The anatomy of a DQG certificate for nitrous oxide (N₂O) with N1–N2 at 1.9 Å, (12e, 10o)

The model geometry is linear, with these bond lengths in Å: N1–N2 1.13; N2–O 1.17. From there N1–N2 is set to 1.9 Å, the pieces moving rigidly. H is the Coulomb Hamiltonian of 12 electrons in the 10 natural orbitals of a ¹A₁ CASSCF/cc-pVDZ solution, with 5 inner orbitals (5 a₁) kept full. This finite model is defined by its integrals in double precision, and its lower bounds say nothing about the continuum.

Orbitals (C2v labels; main atomic weights):
1 (a₁): σ(N2–O); O 2p 47%, N2 2s 42%
2 (b₁), 3 (b₂): π(N2–O); O 2p 63%, N2 2p 36%
4 (a₁): σ(N1–N2, N2–O); N2 2p 42%, N2 2s 28%
5 (b₁), 6 (b₂): mixed π; N1 2p 76%, N2 2p 13%
7 (b₁), 8 (b₂): π*(N1–N2, N2–O); N2 2p 51%, O 2p 26%
9 (a₁): σ*(N1–N2); N1 2p 81%, N2 2s 11%
10 (a₁): σ*(N2–O); N2 2p 40%, O 2p 27%

The determinant Φ with occupations |2222220000⟩ lies at −183.3449 hartree. E is H's lowest singlet eigenvalue, in millihartree (mEh) from there, and −E will be called the correlation energy. Which spin and symmetry blocks of the D, Q and G conditions carry the lower bound, and which squares hold its slack?

Energy bounds are rounded outwards (lower ones down, upper ones up). The gaps and percentages that follow come from the printed numbers, except the channels' shares in Φ and Ψ, which are rounded to add up to 100%.

⟨H⟩ is linear in the one- and two-electron density matrices (the moments), so its minimum under conditions that every state obeys is a lower bound, here certified in interval arithmetic. The minimizing moments are called the optimum. With annihilators a, occupations n = a†a and their total N, ⟨B†B⟩ ≥ 0 for any linear combination B of monomials aa (D), a†a† (Q) or a†a (G). For aaa (T1) or a†aa (T2), the three-electron terms cancel in ⟨B†B + BB†⟩ ≥ 0. T2′ is ⟨B†B + CC†⟩ ≥ 0, where C is of type a†aa and B adds single annihilators to it. The moments are spin-invariant, and obey the sum rules ⟨X(N − 12)⟩ = ⟨XS_z⟩ = 0 for X = 1 or a†a. So the 12 electrons form 21 singlet and 45 triplet pairs, and the 8 holes 10 and 18. The singlet operators are P(p,q) = (a_p↑a_q↓ + a_q↑a_p↓)/√2, P(p,p) = a_p↑a_p↓ and C(p,q) = (a†_p↑a_q↑ + a†_p↓a_q↓)/√2, and the triplets are represented by R(p,q) = a_p↑a_q↑ and M(p,q) = a†_p↑a_q↓. Each condition thus splits into a singlet and a triplet channel, which are matrices with a row for each operator.

Full CI (3,588 ¹A₁ functions) gives a state Ψ with the leading weights |2222220000⟩ 0.693, |2222111100⟩ 0.068, |2222022000⟩ 0.037, |2222200200⟩ 0.037, |2221121010⟩ 0.012, |2221210110⟩ 0.012 and occupations 1.980, 1.951, 1.951, 1.933, 1.749, 1.749, 0.289, 0.289, 0.082, 0.027. Another singlet lies only about 62 mEh higher, so an optimum may resemble a mixture of states more than Ψ. Ψ proves E ≤ −330.10 and is numerically exact, so a lower bound's gap to that is its own slack. DQG gives E ≥ −384.7 in 0.5 s, a gap of 54.6 mEh, or 17% of the correlation energy.

The multipliers found write H − L = Σ w B†B, with L the bound and w ≥ 0 in mEh, up to the sum rules and the spin average. So in Φ the squares add up to −L = 384.7 mEh. These are the largest, with the leading terms of each normalized B (all such details are uncertified).
block | terms of B that annihilate Φ | its other terms | w | ⟨B†B⟩ in Φ | product
G singlet A₁ | 0.46 C(1,10) + 0.37 C(4,10) + 0.25 C(2,7) + … | −0.20 C(5,5) − 0.20 C(6,6) + 0.15 C(7,5) − 0.15 C(8,6) + 0.14 C(1,1) + … | 1431 | 0.097 | 139
G singlet A₁ | 0.32 C(1,10) + 0.29 C(4,10) + 0.27 C(9,9) + … | 0.23 C(5,5) + 0.23 C(6,6) − 0.19 C(1,1) − 0.14 C(2,2) − 0.14 C(3,3) + … | 1978 | 0.068 | 135
Q singlet A₁ | 0.56 P†(4,4) − 0.49 P†(1,4) + 0.45 P†(1,1) + … | 0.13 P†(7,7) + 0.13 P†(8,8) + 0.08 P†(9,9) + 0.06 P†(10,10) − 0.03 P†(9,10) | 449 | 0.045 | 20.2
G singlet A₁ | 0.40 C(1,4) + 0.38 C(10,10) + 0.29 C(9,10) + … | 0.32 C(1,1) − 0.18 C(2,2) − 0.18 C(3,3) − 0.13 C(7,5) + 0.13 C(8,6) + … | 323 | 0.045 | 14.5
That is 80% of the sum.

In Ψ they add up to the gap, and the bound would be exact if every B annihilated Ψ. These are the largest there.
block | terms of B that annihilate Φ | its other terms | w | ⟨B†B⟩ in Ψ | product
G singlet A₁ | 0.46 C(1,10) + 0.37 C(4,10) + 0.25 C(2,7) + … | −0.20 C(5,5) − 0.20 C(6,6) + 0.15 C(7,5) − 0.15 C(8,6) + 0.14 C(1,1) + … | 1431 | 0.0039 | 5.58
G singlet A₁ | 0.32 C(1,10) + 0.29 C(4,10) + 0.27 C(9,9) + … | 0.23 C(5,5) + 0.23 C(6,6) − 0.19 C(1,1) − 0.14 C(2,2) − 0.14 C(3,3) + … | 1978 | 0.0026 | 5.14
Q singlet A₁ | 0.56 P†(4,4) − 0.49 P†(1,4) + 0.45 P†(1,1) + … | 0.13 P†(7,7) + 0.13 P†(8,8) + 0.08 P†(9,9) + 0.06 P†(10,10) − 0.03 P†(9,10) | 449 | 0.0070 | 3.14
G triplet A₁ | 0.41 M(1,1) + 0.33 M(4,4) + 0.30 M(1,10) + … | −0.07 M(7,5) + 0.07 M(8,6) + 0.04 M(9,4) − 0.01 M(10,1) + … | 273 | 0.011 | 3.00
That is 31% of the sum.

Each channel's share of those two sums, over all its squares before rounding, and the bound without it:
channel | rows | in Φ | in Ψ | E ≥ without it | factor on the gap
D singlet | 55 | 3% | 5% | −390.0 | ×1.10
D triplet | 45 | < 1% | < 1% | −384.8 | ×1.00
Q singlet | 55 | 15% | 21% | −427.6 | ×1.79
Q triplet | 45 | 1% | 12% | −397.2 | ×1.23
G singlet | 100 | 78% | 47% | −2592 | ×41.4
G triplet | 100 | 3% | 15% | −396.0 | ×1.21

Without the G singlet, the optimum violates G, for example on orbitals 5, 6 [mixed π] and 7, 8 [π*(N1–N2, N2–O)]. Take B₁ = a†₇↓a₅↓, B₂ = a†₆↓a₈↓ and B₃ = a†₅↑a₇↑.
rounded mean of | Ψ | optimum
B₁†B₁ = n₅↓(1−n₇↓) = n₅↓ − n₅↓n₇↓ | 0.846 | 0.272
B₂†B₂ = (1−n₆↓)n₈↓ = n₈↓ − n₆↓n₈↓ | 0.116 | 0.205
B₃†B₃ = (1−n₅↑)n₇↑ = n₇↑ − n₅↑n₇↑ | 0.116 | 0.205
B₁†B₂ = a†₅↓a₇↓a†₆↓a₈↓ = a†₅↓a†₆↓a₈↓a₇↓ | 0.085 | 0.205
B₁†B₃ = a†₅↓a₇↓a†₅↑a₇↑ = a†₅↑a†₅↓a₇↓a₇↑ | −0.166 | −0.254
B₂†B₃ = a†₈↓a₆↓a†₅↑a₇↑ = −a†₅↑a†₈↓a₇↑a₆↓ | −0.059 | 0.101
For B = B₁ − B₂ + B₃, the last column gives ⟨B†B⟩ = 0.272 + 0.205 + 0.205 − 2×0.205 − 2×0.254 − 2×0.101 = −0.438, against 0.694 in Ψ.

Without the Q singlet, the optimum violates Q, for example on orbitals 2 [π(N2–O)] and 7 [π*(N1–N2, N2–O)]. Take B₁ = a†₇↑a†₇↓ and B₂ = a†₂↑a†₂↓.
rounded mean of | Ψ | optimum
B₁†B₁ = (1−n₇↑)(1−n₇↓) = 1 − n₇↑ − n₇↓ + n₇↑n₇↓ | 0.787 | 0.710
B₂†B₂ = (1−n₂↑)(1−n₂↓) = 1 − n₂↑ − n₂↓ + n₂↑n₂↓ | 0.010 | −0.008
B₁†B₂ = a₇↓a₇↑a†₂↑a†₂↓ = a†₂↑a†₂↓a₇↓a₇↑ | −0.079 | −0.150
The last column's −0.008 for B₂ is already impossible, and the cross term makes it worse. For B = B₁ + 3B₂, ⟨B†B⟩ = 0.710 − 9×0.008 − 6×0.150 = −0.262, against 0.403 in Ψ.

Without the Q triplet, the optimum violates Q, for example on orbitals 2 [π(N2–O)] and 7 [π*(N1–N2, N2–O)]. For B = a†₂↑a†₇↑, B†B = (1−n₂↑)(1−n₇↑) = 1 − n₂↑ − n₇↑ + n₂↑n₇↑ has the mean 0.001 in Ψ, but −0.014 in that optimum.

Without the G triplet, the optimum violates G, for example on orbitals 5, 6 [mixed π] and 7 [π*(N1–N2, N2–O)]. Take B₁ = a†₅↑a₇↓, B₂ = a†₆↑a₆↓ and B₃ = a†₅↑a₅↓.
rounded mean of | Ψ | optimum
B₁†B₁ = (1−n₅↑)n₇↓ = n₇↓ − n₅↑n₇↓ | 0.065 | 0.097
B₂†B₂ = (1−n₆↑)n₆↓ = n₆↓ − n₆↑n₆↓ | 0.060 | 0.038
B₃†B₃ = (1−n₅↑)n₅↓ = n₅↓ − n₅↑n₅↓ | 0.060 | 0.038
B₁†B₂ = a†₇↓a₅↑a†₆↑a₆↓ = −a†₆↑a†₇↓a₆↓a₅↑ | −0.003 | −0.023
B₁†B₃ = (1 − n₅↑)a†₇↓a₅↓ | −0.040 | −0.059
B₂†B₃ = a†₆↓a₆↑a†₅↑a₅↓ = a†₅↑a†₆↓a₆↑a₅↓ | −0.011 | −0.035
For B = B₁ + B₂ + B₃, the last column gives ⟨B†B⟩ = 0.097 + 0.038 + 0.038 − 2×0.023 − 2×0.059 − 2×0.035 = −0.061, against 0.077 in Ψ.

Without the D singlet, the optimum violates D, for example on orbitals 5 [mixed π] and 9 [σ*(N1–N2)]. Take B₁ = a₅↓a₅↑ and B₂ = a₉↓a₉↑.
rounded mean of | Ψ | optimum
B₁†B₁ = n₅↑n₅↓ | 0.814 | 0.765
B₂†B₂ = n₉↑n₉↓ | 0.018 | 0.005
B₁†B₂ = a†₅↑a†₅↓a₉↓a₉↑ | −0.069 | −0.131
In the last column the cross term's size exceeds the Cauchy–Schwarz limit √(0.765×0.005) = 0.062. For B = B₁ + 4B₂, ⟨B†B⟩ = 0.765 + 16×0.005 − 8×0.131 = −0.203, against 0.550 in Ψ.

Dropping a single symmetry block of G gives these lower bounds, and factors on the gap.
symmetry | rows | singlet | triplet
A₁ | 34 | −2582 (×41.2) | −395.1 (×1.19)
A₂ | 18 | −387.7 (×1.05) | −385.5 (×1.01)
B₁ | 24 | −392.8 (×1.15) | −385.0 (×1.01)
B₂ | 24 | −392.8 (×1.15) | −385.0 (×1.01)

Adding three-index channels to DQG, one at a time:
added | rows | E ≥ | gap closed | seconds
T1 doublet | 330 | −370.0 | 27% | 1.1
T1 quartet | 120 | −381.4 | 6.0% | 0.5
T2′ doublet | 1010 | −339.53 | 83% | 7.0
T2′ quartet | 450 | −366.2 | 34% | 1.3
all four | 1910 | −339.37 | 83% | 10